Two-electron density-matrix bounds for HBS⁻, (9e, 7o)

The model geometry is Cs, with these bond lengths in Å: B–S 1.72; B–H 1.24. Angle: H–B–S 129°. H is the Coulomb Hamiltonian of 9 electrons in the 7 natural orbitals of a ²A′ CASSCF/cc-pVDZ solution, with 7 inner orbitals (6 a′, 1 a″) kept full. This finite model is defined by its integrals in double precision, and its lower bounds say nothing about the continuum.

Orbitals (Cs labels; main atomic weights):
1 (a′): σ(B–S); S 3p 72%, B 2p 11%
2 (a′): in-plane π(B–S); S 3p 80%, B 2p 16%
3 (a′): σ(B–H); H 1s 51%, B 2s 26%
4 (a″): π(B–S); S 3p 77%, B 2p 23%
5 (a′): in-plane π*(B–S); B 2p 60%, B 2s 20%
6 (a″): π*(B–S); B 2p 70%, S 3p 23%
7 (a′): σ*(B–H); H 1s 41%, B 2p 29%

The determinant Φ with occupations |2222100⟩ and unpaired spins up lies at −422.7788 hartree. E is H's lowest doublet eigenvalue, in millihartree (mEh) from there, and −E will be called the correlation energy. How closely does each positivity condition bound E, and what does it forbid?

Energy bounds are rounded outwards (lower ones down, upper ones up). The gaps and percentages that follow come from the printed numbers, and are rounded down where marked ≥.

⟨H⟩ is linear in the one- and two-electron density matrices (the moments), so its minimum under conditions that every state obeys is a lower bound, here certified in interval arithmetic. The minimizing moments are called the optimum. With annihilators a, occupations n = a†a and their total N, ⟨B†B⟩ ≥ 0 for any linear combination B of monomials aa (D), a†a† (Q) or a†a (G). For aaa (T1) or a†aa (T2), the three-electron terms cancel in ⟨B†B + BB†⟩ ≥ 0. With S_z = S = 1/2, the sum rules are ⟨X(N↑ − 5)⟩ = ⟨X(N↓ − 4)⟩ = ⟨XS₊⟩ = 0 for X = 1 or a†a. They fix 10 ↑↑, 20 ↑↓ and 6 ↓↓ electron pairs, and 1, 6 and 3 hole pairs. The 923 distinct moments fill blocks of these sizes.
operators | A′ | A″
D, Q, ΔS_z = 0 | 29 | 20
D, Q, ΔS_z = ±1 | 11 | 10
G, ΔS_z = 0 | 58 | 40
G, ΔS_z = ±1 | 29 | 20
T1, ΔS_z = ±1/2 | 75 | 72
T1, ΔS_z = ±3/2 | 15 | 20
T2, ΔS_z = ±1/2 | 260 | 230
T2, ΔS_z = ±3/2 | 75 | 72

H couples Φ by V = 85 mEh to a function with occupations |2220120⟩ that lies Δ = 619 above it, so those two alone reach about Δ/2 − √(V² + Δ²/4) = −11. Full CI (250 ²A′ functions) gives a state Ψ with the leading weights |2222100⟩ 0.958, |2220120⟩ 0.015, |2121210⟩ 0.0076, |2202102⟩ 0.0059, |2221110⟩ 0.0028, |1221111⟩ 0.0012 and occupations 1.995, 1.988, 1.982, 1.955, 1.009, 0.051, 0.020. Ψ proves E ≤ −36.2054 and is numerically exact, so a lower bound's gap to that is its own slack. Among cheaper upper bounds, CISD (72 functions) gives −34.52, CISDT (175 functions) gives −35.68 and CISDTQ (239 functions) gives −36.1903, with excitations counted by orbital occupations.

In the ladder, Pauli caps each spin orbital at one electron. An eigenvalue is the least value of a condition's mean square over B with coefficients of norm 1, and the last column has those below −10⁻⁵ of the next two conditions, at each optimum.
conditions | E ≥ | gap | gap over −E | seconds | eigenvalues
D | −4015 | 3978.7946 | 10990% | 0.8 | Q −3.5, G −16
D+Pauli | −2609 | 2572.7946 | 7106% | 0.5 | Q −1.0, G −6.0
DQ | −81.8 | 45.5946 | 126% | 0.8 | G −0.23, T1 −0.094
DG | −46.25 | 10.0446 | 28% | 0.9 | Q −0.030, T1 −0.024
DQG | −40.06 | 3.8546 | 11% | 1.1 | T1 −0.0063, T2 −0.0090
DQG+T1 | −37.597 | 1.3916 | 3.8% | 1.4 | T2 −0.0027
DQG+T2 | −36.2491 | 0.0437 | 0.12% | 13 | –
DQG+T1+T2 | −36.2491 | 0.0437 | 0.12% | 15 | –

D alone lets orbital 3 [σ(B–H)] hold 4.43 electrons, and Pauli closes 35% of the D gap.

The D+Pauli optimum violates Q, for example on orbital 3 [σ(B–H)]. For B = a†₃↑a†₃↓, B†B = (1−n₃↑)(1−n₃↓) = 1 − n₃↑ − n₃↓ + n₃↑n₃↓ has the mean 0.007 in Ψ, but −0.890 in that optimum. In all, Q closes 98% of the D+Pauli gap. Imposing this inequality alone gives E ≥ −2346, or 10% of the gain from Q.

The DQ optimum violates G, for example on orbital 6 [π*(B–S)]. For B = a†₆↑a₆↓, B†B = (1−n₆↑)n₆↓ = n₆↓ − n₆↑n₆↓ has the mean 0.004 in Ψ, but −0.013 in that optimum. In all, G closes 92% of the DQ gap. Imposing this inequality alone gives E ≥ −81.2, or 1.4% of the gain from G.

The DG optimum violates Q, for example on orbitals 4 [π(B–S)] and 6 [π*(B–S)]. Take B₁ = a†₆↑a†₆↓ and B₂ = a†₄↑a†₄↓.
rounded mean of | Ψ | DG
B₁†B₁ = (1−n₆↑)(1−n₆↓) = 1 − n₆↑ − n₆↓ + n₆↑n₆↓ | 0.967 | 0.950
B₂†B₂ = (1−n₄↑)(1−n₄↓) = 1 − n₄↑ − n₄↓ + n₄↑n₄↓ | 0.016 | 0.009
B₁†B₂ = a₆↓a₆↑a†₄↑a†₄↓ = a†₄↑a†₄↓a₆↓a₆↑ | −0.120 | −0.127
In the last column the cross term's size exceeds the Cauchy–Schwarz limit √(0.950×0.009) = 0.092. For B = B₁ + 6B₂, ⟨B†B⟩ = 0.950 + 36×0.009 − 12×0.127 = −0.250, against 0.103 in Ψ. In all, Q closes 62% of the DG gap. Imposing this 2×2 block alone gives E ≥ −45.89, or 5.8% of the gain from Q. All of Q on these 2 orbitals gives E ≥ −45.67, or 9.4% of that gain.

The DQG optimum violates T1, for example on orbitals 3 [σ(B–H)], 6 [π*(B–S)] and 7 [σ*(B–H)]. For B = a₇↑a₆↑a₃↓ (braces are anticommutators), {B†, B} = n₃↓n₆↑n₇↑ + (1−n₃↓)(1−n₆↑)(1−n₇↑) = 1 − n₃↓ − n₆↑ − n₇↑ + n₃↓n₆↑ + n₃↓n₇↑ + n₆↑n₇↑ has the mean 0.0006 in Ψ, but −0.0009 in that optimum. In all, T1 closes 64% of the DQG gap. Imposing this inequality alone gains next to nothing. All of T1 on these 3 orbitals gains next to nothing.

The DQG optimum violates T2, for example on orbitals 3 [σ(B–H)], 4 [π(B–S)], 5 [in-plane π*(B–S)] and 7 [σ*(B–H)]. Take B₁ = a†₅↑a₇↑a₄↓ and B₂ = a†₄↑a₇↑a₃↓.
rounded mean of | Ψ | DQG
{B₁†, B₁} = n₄↓(1−n₅↑)n₇↑ + (1−n₄↓)n₅↑(1−n₇↑) = n₅↑ − n₄↓n₅↑ + n₄↓n₇↑ − n₅↑n₇↑ | 0.0206 | 0.0178
{B₂†, B₂} = n₃↓(1−n₄↑)n₇↑ + (1−n₃↓)n₄↑(1−n₇↑) | 0.0015 | −0.0003
{B₁†, B₂} = [n₇↑ + (1−n₇↑)]a†₄↑a†₄↓a₅↑a₃↓ = a†₄↑a†₄↓a₅↑a₃↓ | −0.0021 | −0.0053
The last column's −0.0003 for B₂ is already impossible, and the cross term makes it worse. For B = B₁ + 3B₂, ⟨B†B + BB†⟩ = 0.0178 − 9×0.0003 − 6×0.0053 = −0.0167, against 0.0215 in Ψ. In all, T2 closes 99% of the DQG gap. Imposing this 2×2 block alone gives E ≥ −40.02, or 1.0% of the gain from T2. All of T2 on these 4 orbitals gives E ≥ −39.71, or 9.2% of that gain.

The DQG+T1 optimum violates T2, for example on orbitals 1 [σ(B–S)], 2 [in-plane π(B–S)], 5 [in-plane π*(B–S)] and 7 [σ*(B–H)]. Take B₁ = a†₁↑a₇↓a₂↓, B₂ = a†₂↑a₇↓a₂↓ and B₃ = a†₇↑a₇↓a₅↓.
rounded mean of | Ψ | DQG+T1
{B₁†, B₁} = (1−n₁↑)n₂↓n₇↓ + n₁↑(1−n₂↓)(1−n₇↓) = n₁↑ − n₁↑n₂↓ − n₁↑n₇↓ + n₂↓n₇↓ | 0.00909 | 0.00948
{B₂†, B₂} = (1−n₂↑)n₂↓n₇↓ + n₂↑(1−n₂↓)(1−n₇↓) | 0.00889 | 0.00867
{B₃†, B₃} = n₅↓(1−n₇↑)n₇↓ + (1−n₅↓)n₇↑(1−n₇↓) | 0.00150 | 0.00061
{B₁†, B₂} = −[n₂↓n₇↓ − (1−n₂↓)(1−n₇↓)]a†₂↑a₁↑ = (1 − n₂↓ − n₇↓)a†₂↑a₁↑ | 0.00007 | 0.00014
{B₁†, B₃} = [n₇↓ + (1−n₇↓)]a†₂↓a†₇↑a₅↓a₁↑ = a†₂↓a†₇↑a₅↓a₁↑ | −0.00228 | −0.00253
{B₂†, B₃} = [n₇↓ + (1−n₇↓)]a†₂↓a†₇↑a₅↓a₂↑ = a†₂↓a†₇↑a₅↓a₂↑ | 0.00166 | 0.00160
For B = B₁ − B₂ + 4B₃, the last column gives ⟨B†B + BB†⟩ = 0.00948 + 0.00867 + 16×0.00061 − 2×0.00014 − 8×0.00253 − 8×0.00160 = −0.00541, against 0.01032 in Ψ. In all, T2 closes 97% of the DQG+T1 gap. Imposing this 3×3 block alone gives E ≥ −37.581, or 1.2% of the gain from T2. All of T2 on these 4 orbitals gives E ≥ −37.549, or 3.6% of that gain.

The optima's moments, here and above, are uncertified. In this selection, n with no arrow counts both spins, and S is an orbital's spin.
rounded mean of | Ψ | DQG+T1+T2 | DQG+T1 | DQG | DQ
n₁ | 1.995 | 1.995 | 1.993 | 1.991 | 1.973
n₂ | 1.988 | 1.988 | 1.987 | 1.986 | 1.951
n₃ | 1.982 | 1.982 | 1.981 | 1.979 | 1.959
n₄ | 1.955 | 1.955 | 1.953 | 1.951 | 1.931
n₅ | 1.009 | 1.009 | 1.010 | 1.009 | 1.049
n₆ | 0.051 | 0.052 | 0.056 | 0.062 | 0.092
n₇ | 0.020 | 0.020 | 0.021 | 0.022 | 0.044
a†₆↑a†₆↓a₄↓a₄↑ | −0.120 | −0.120 | −0.121 | −0.119 | −0.181
a†₇↑a†₇↓a₃↓a₃↑ | −0.078 | −0.078 | −0.080 | −0.085 | −0.135
a†₆↑a†₆↓a₁↓a₁↑ | −0.032 | −0.032 | −0.037 | −0.038 | −0.053
S₄·S₆ | −0.006 | −0.006 | −0.007 | −0.007 | 0.000

So −36.2491 ≤ E ≤ −36.2054. CISD provably holds at least 34.52/40.06 ≥ 86.1% of the correlation energy by DQG, and 34.52/36.2491 ≥ 95.2% by DQG+T1+T2.